The transverse-field Ising model on a triangular prism with all its sides capped, at Γ = 0.5

With Pauli matrices on 9 sites, H = C − Γ Σ Xᵢ and C = Σ J ZᵢZⱼ over 21 bonds:
J = −1 on 1–2, 1–3, 1–4, 1–7, 1–9, 2–3, 2–5, 2–7, 2–8, 3–6, 3–8, 3–9, 4–5, 4–6, 4–7, 4–9, 5–6, 5–7, 5–8, 6–8, 6–9
Bound the lowest energy E₀.

Bounds are rounded outwards (lower ones down, upper ones up), and the values g(b) are rounded down before they are summed. Errors come from the printed bounds.

C is least, −21, in 2 configurations, such as all up. So −21 − 9×0.5 = −25.5 ≤ E₀ ≤ −21. Give each site half of its bonds' energy, of size at most ½Σ|J|. Xᵢ anticommutes with that, so E₀ ≥ −3×√(0.5² + 2²) − 6×√(0.5² + 2.5²) ≥ −21.482.

No off-diagonal element is positive, so E₀ ≥ min Hψ/ψ over configurations, for any ψ > 0 (Barta). Take ψ = r^(C/2) with r = 0.56. If flipping site i raises C by 2bᵢ, then Hψ/ψ = Σ g(bᵢ) with g(b) = −b/2 − 0.5×0.56ᵇ, which is at least −2.528 at b = 5, −2.05 at 4, −1.588 at 3, −1.157 at 2, −0.78 at 1, −0.5 at 0, −0.393 at −1, −0.595 at −2, −1.348 at −3, −3.085 at −4, −6.579 at −5. The worst configuration at each value of C:
C | configurations | down spins of the worst | Hψ/ψ
−21 | 2 | {} | 6g(5) + 3g(4) ≥ −21.318
−13 | 6 | {7} | 2g(5) + 2g(4) + 4g(3) + g(−4) ≥ −18.593
−11 | 12 | {1} | 2g(5) + g(4) + 3g(3) + 2g(2) + g(−5) ≥ −20.763
−7 | 24 | {1,7} | g(5) + g(4) + 2g(3) + g(2) + 2g(1) + g(−2) + g(−3) ≥ −12.414
−5 | 54 | {1…7} | g(4) + 4g(3) + 2g(1) + 2g(−4) ≥ −16.132
−3 | 64 | {3,7} | 3g(3) + 2g(2) + 2g(1) + g(−4) + g(−5) ≥ −18.302
−1 | 72 | {2,4} | 2g(3) + 2g(2) + 2g(1) + g(0) + 2g(−5) ≥ −20.708
1 | 72 | {1,2,3,4,6,7} | g(3) + g(2) + 3g(1) + g(−1) + g(−2) + g(−3) + g(−4) ≥ −10.506
3 | 98 | {1…6} | 6g(1) + 3g(−4) ≥ −13.935
5 | 84 | {2,3,4} | 2g(1) + 3g(0) + g(−1) + 2g(−3) + g(−5) ≥ −12.728
7 | 24 | {1,3,4,5} | g(0) + 4g(−1) + 2g(−2) + 2g(−3) ≥ −5.958
So Barta's bound is E₀ ≥ −21.318.

The eigenvector certifies −21.243895 ≤ E₀ ≤ −21.243894. It has mean X ≈ 0.11, and weight ≈ 0.97 on the 2 minima of C. Optimized Barta and Rayleigh bounds, with sizes counted after symmetry, and errors from that upper end relative to the 0.243894 that it gains below −21:
  log ψ ∝ C (1 parameter): −21.304 (25%) and −21.217 (11%)
  a weight per bond (3 parameters): −21.261 (7.0%) and −21.222 (9.0%)
  + ZᵢZⱼ at distance 2 (6 parameters): −21.2494 (2.3%) and −21.2384 (2.3%)
  + any function of each bᵢ (11 parameters): −21.243914 (<0.01%) and −21.243886 (<0.01%)
Minimizing ⟨H⟩ subject only to ⟨O†O⟩ ≥ 0 needs no enumeration. It gives −21.280 (15%; 20 moments) with O spanned by 1 and single Paulis, −21.280 (15%; 48 moments) with bond ZZ too and −21.24410 (0.084%; 306 moments, 0.5 s) with all bond strings.

The two simple lower bounds at other fields, each retuned:
Γ | anticommutation ≥ | r | Barta ≥ | E₀ ≤
0.25 | −21.13 | 0.49 | −21.09 | −21.06
1 | −22.87 | 0.648 | −22.22 | −21.97
3 | −34.25 | 0.8254 | −32.08 | −30.39
10 | −92.45 | 0.9478 | −91.11 | −90.59